Rotational levels of ¹¹B²⁰⁸Pb up to J = 80

For the ⁴Σ⁻ state of ¹¹B²⁰⁸Pb, with electron spin ignored, let ρ = r/(2.261 Å) > 0 be the scaled bond length and z = 1 − 1/ρ. At rotational quantum number J, in cm⁻¹,

H_J = 0.3154(−d²/dρ² + J(J + 1)/ρ²) + V, V = 203300z² − 211000z³ − 259000z⁴ − 280000z⁵ + 5200000z⁶.

The constant B = 0.3154 belongs to the reduced mass 10.456 u. V was fitted to CCSD(T)/def2-TZVPP energies from 1.99 to 2.75 Å (rms error 2 cm⁻¹ about its unrounded minimum) and made to keep a single well outside that range; the rounded numbers define H_J.

Bound the lowest eigenvalue E(J) for J ≤ 80, and the rotational constant B₀ = 0.3154⟨1/ρ²⟩ of the J = 0 state. All claims are about this model, not about experiment.

Bounds, including the coefficients of linear ones, the range of B₀'s percentage change and any figure marked "at least", are rounded outwards (lower ones down, upper ones up). Gaps and percentages come from the printed numbers.

By Sturm's theorem V ≥ 149900(z − 0.0003)² − 0.06 for all z < 1. The right side is Kratzer's potential, 149900/ρ² − 299710.1/ρ + 149810. Its 1/ρ² term joins the centrifugal one, leaving a Coulomb problem at any J. With g = 149900/0.3154 = 475269.499 and n = ½ + √(g + (J + ½)²),

E(J) ≥ 149900·0.9997²·(1 − g/n²) − 0.06.

At J = 0, n = 689.898106 and E ≥ 217.0; at J = 80, n = 694.581947 and E ≥ 2227.8. The curve 149000z², also under V and with its own g = 472415.980, gives a lower bound β on the next level when n is raised by 1.

Trial functions ρ^p exp(−bρ) have rational moments. For J = 0 take p = 801.8 and b = 800, so that (1603.6 − k)⟨zᵏ⁺¹⟩ = (3.6 − 2k)⟨zᵏ⟩ + k⟨zᵏ⁻¹⟩ and ⟨z⟩ = 0.00224, ⟨z²⟩ = 0.000626227, ⟨z³⟩ = 2.65×10⁻⁶, ⟨z⁴⟩ = 1.17×10⁻⁶, ⟨z⁵⟩ = 3.40×10⁻⁹ and ⟨z⁶⟩ = 3.65×10⁻⁹. The kinetic energy is 0.3154·800²/1602.6 = 125.955 and ⟨V⟩ = 127.312 − 0.559 − 0.303 − 0.001 + 0.019. The sum ε, rounded up below, is an upper bound, and with the variance σ² Temple's lower bound is ε − σ²/(β − ε).

J | Kratzer's bound | p | b | ε | σ² | β | Temple's bound
0 | 217.0 | 801.8 | 800 | 252.43 | 65.5 | 648.3 | 252.25
20 | 349.0 | 800.3 | 798 | 384.30 | 66.1 | 779.7 | 384.13
40 | 731.1 | 798.8 | 795 | 766.39 | 66.8 | 1160.4 | 766.21
60 | 1359.4 | 796.3 | 790 | 1395.80 | 67.8 | 1786.3 | 1395.61
80 | 2227.8 | 791.8 | 782 | 2267.77 | 69.5 | 2651.3 | 2267.58

At J = 80 the gap between the bounds, relative to the rotational energy 2015, is 2.0% with Kratzer's curve (200 ms) and 0.0094% with Temple's (60 ms, given β). Mixing in the powers ρ^(p−2) to ρ^(p+2) gives [2267.715485, 2267.715569], or 4.2×10⁻⁶% (4 ms, given β, p and b), and with ρ^(p−4) to ρ^(p+4) the gap is 5.0×10⁻⁸% (6 ms). Those nine functions give 252.379953 ≤ E(0) ≤ 252.379954, 384.254559 ≤ E(20) ≤ 384.254560, 766.336053 ≤ E(40) ≤ 766.336054, 1395.746516 ≤ E(60) ≤ 1395.746517 and 2267.715556 ≤ E(80) ≤ 2267.715557.

H_J is linear in λ = J(J + 1), so E is a minimum of linear functions and concave in λ. It lies above the chord from λ = 0 to 6480, and below the line given by the J = 0 trial function, whose ⟨1/ρ²⟩ is 1600²/(1603.6·1602.6). For all 81 values of J at once,

252.379 + 0.311008λ ≤ E(J) ≤ 252.43 + 0.314182λ.

At J = 40 (λ = 1640) this reads 762.43212 ≤ E ≤ 767.68848. The chord loses 3.9 there, against 35 for Kratzer's curve.

B₀ is the slope at λ = 0, so it lies between the slopes of the chords on either side. The operator is just as well defined for the unphysical λ = ±¼. Thirteen functions give E ≥ 252.301405243 at λ = −¼, E ≤ 252.379953633 at 0 and E ≥ 252.458501960 at ¼, so 0.31419330 ≤ B₀ ≤ 0.31419356. Zero-point motion thus changes the rotational constant of ¹¹B²⁰⁸Pb by −0.3826% to −0.3825%. Dunham's first-order estimate, with ω = 2√(0.3154·203300) and a₁ = −211000/203300 − 2, is B + 3B²(1 + a₁)/ω = 0.31419914, too high by at least 5.5×10⁻⁶.

Concavity also makes the rigid rotor E(0) + B₀λ an upper bound. Its certified excess, beside the usual centrifugal estimate (0.3154²/203300)λ², is:

J | excess | estimate
20 | [0.08657, 0.08670] | 0.086315
40 | [1.32091, 1.32134] | 1.31605
60 | [6.58091, 6.58187] | 6.5546
80 | [20.6369, 20.6387] | 20.5464

At J = 80 the estimate is too low by at least 0.090.

Gaps and ratios use the printed bounds unless stated. Intermediate decimals and uncertified values are each rounded from full precision.